Rotational levels of ²⁰²Hg¹H up to J = 20

For the ²Σ⁺ state of ²⁰²Hg¹H, with electron spin ignored, let ρ = r/(1.794 Å) > 0 be the scaled bond length and z = 1 − 1/ρ. At rotational quantum number J, in cm⁻¹,

H_J = 5.223(−d²/dρ² + J(J + 1)/ρ²) + V, V = 71900z² − 121000z³ − 113000z⁴ − 71000z⁵ + 1300000z⁶.

The constant B = 5.223 belongs to the reduced mass 1.0028 u. V was fitted to B3LYP/def2-TZVPP energies from 1.56 to 2.27 Å (rms error 0.9 cm⁻¹ about its unrounded minimum) and made to keep a single well outside that range; the rounded numbers define H_J.

Bound the lowest eigenvalue E(J) for J ≤ 20, and the rotational constant B₀ = 5.223⟨1/ρ²⟩ of the J = 0 state. All claims are about this model, not about experiment.

Bounds, including the coefficients of linear ones, the range of B₀'s percentage change and any figure marked "at least", are rounded outwards (lower ones down, upper ones up). Gaps and percentages come from the printed numbers.

By Sturm's theorem V ≥ 32740(z − 0.0031)² − 0.6 for all z < 1. The right side is Kratzer's potential, 32740/ρ² − 65277.01/ρ + 32536.73. Its 1/ρ² term joins the centrifugal one, leaving a Coulomb problem at any J. With g = 32740/5.223 = 6268.42811 and n = ½ + √(g + (J + ½)²),

E(J) ≥ 32740·0.9969²·(1 − g/n²) − 0.6.

At J = 0, n = 79.674984 and E ≥ 407; at J = 20, n = 82.284339 and E ≥ 2413. The curve 32600(z − 0.003)² − 1, also under V and with its own g = 6241.62359, gives a lower bound β on the next level when n is raised by 1.

Trial functions ρ^p exp(−bρ) have rational moments. For J = 0 take p = 113.3 and b = 111, so that (226.6 − k)⟨zᵏ⁺¹⟩ = (4.6 − 2k)⟨zᵏ⟩ + k⟨zᵏ⁻¹⟩ and ⟨z⟩ = 0.0203, ⟨z²⟩ = 0.004667, ⟨z³⟩ = 0.000193, ⟨z⁴⟩ = 6.14×10⁻⁵, ⟨z⁵⟩ = 2.53×10⁻⁶ and ⟨z⁶⟩ = 1.32×10⁻⁶. The kinetic energy is 5.223·111²/225.6 = 285.3 and ⟨V⟩ = 335.5 − 23.4 − 6.9 − 0.2 + 1.7. The sum ε, rounded up below, is an upper bound, and with the variance σ² Temple's lower bound is ε − σ²/(β − ε).

J | Kratzer's bound | p | b | ε | σ² | β | Temple's bound
0 | 407 | 113.3 | 111 | 592 | 8340 | 1196 | 578
5 | 559 | 112.6 | 110 | 743 | 8380 | 1343 | 728
10 | 958 | 111.3 | 108 | 1141 | 8320 | 1727 | 1126
15 | 1585 | 108.4 | 104 | 1777 | 8560 | 2331 | 1760
20 | 2413 | 102.86 | 97 | 2632 | 9430 | 3129 | 2612

At J = 20 the gap between the bounds, relative to the rotational energy 2039, is 11% with Kratzer's curve (200 ms) and 0.98% with Temple's (70 ms, given β). Mixing in the powers ρ^(p−2) to ρ^(p+2) gives [2628.28, 2628.47], or 0.0093% (4 ms, given β, p and b), and with ρ^(p−4) to ρ^(p+4) the gap is 1.8×10⁻⁵% (6 ms). Those nine functions give 589.7218 ≤ E(0) ≤ 589.7231, 740.3398 ≤ E(5) ≤ 740.3410, 1138.3450 ≤ E(10) ≤ 1138.3462, 1773.55040 ≤ E(15) ≤ 1773.55132 and 2628.44746 ≤ E(20) ≤ 2628.44783.

H_J is linear in λ = J(J + 1), so E is a minimum of linear functions and concave in λ. It lies above the chord from λ = 0 to 420, and below the line given by the J = 0 trial function, whose ⟨1/ρ²⟩ is 222²/(226.6·225.6). For all 21 values of J at once,

589.72 + 4.8541λ ≤ E(J) ≤ 592 + 5.03532λ.

At J = 10 (λ = 110) this reads 1123.671 ≤ E ≤ 1145.8852. The chord loses 15 there, against 180 for Kratzer's curve.

B₀ is the slope at λ = 0, so it lies between the slopes of the chords on either side. The operator is just as well defined for the unphysical λ = ±¼. Thirteen functions give E ≥ 588.464740 at λ = −¼, E ≤ 589.722995 at 0 and E ≥ 590.981189 at ¼, so 5.03277 ≤ B₀ ≤ 5.03302. Zero-point motion thus changes the rotational constant of ²⁰²Hg¹H by −3.643% to −3.637%. Dunham's first-order estimate, with ω = 2√(5.223·71900) and a₁ = −121000/71900 − 2, is B + 3B²(1 + a₁)/ω = 5.0439, too high by at least 0.010.

Concavity also makes the rigid rotor E(0) + B₀λ an upper bound. Its certified excess, beside the usual centrifugal estimate (5.223²/71900)λ², is:

J | excess | estimate
5 | [0.363, 0.374] | 0.3415
10 | [4.980, 5.011] | 4.591
15 | [24.035, 24.098] | 21.85
20 | [75.03, 75.15] | 66.93

At J = 20 the estimate is too low by at least 8.1.

Gaps and ratios use the printed bounds unless stated. Intermediate decimals and uncertified values are each rounded from full precision.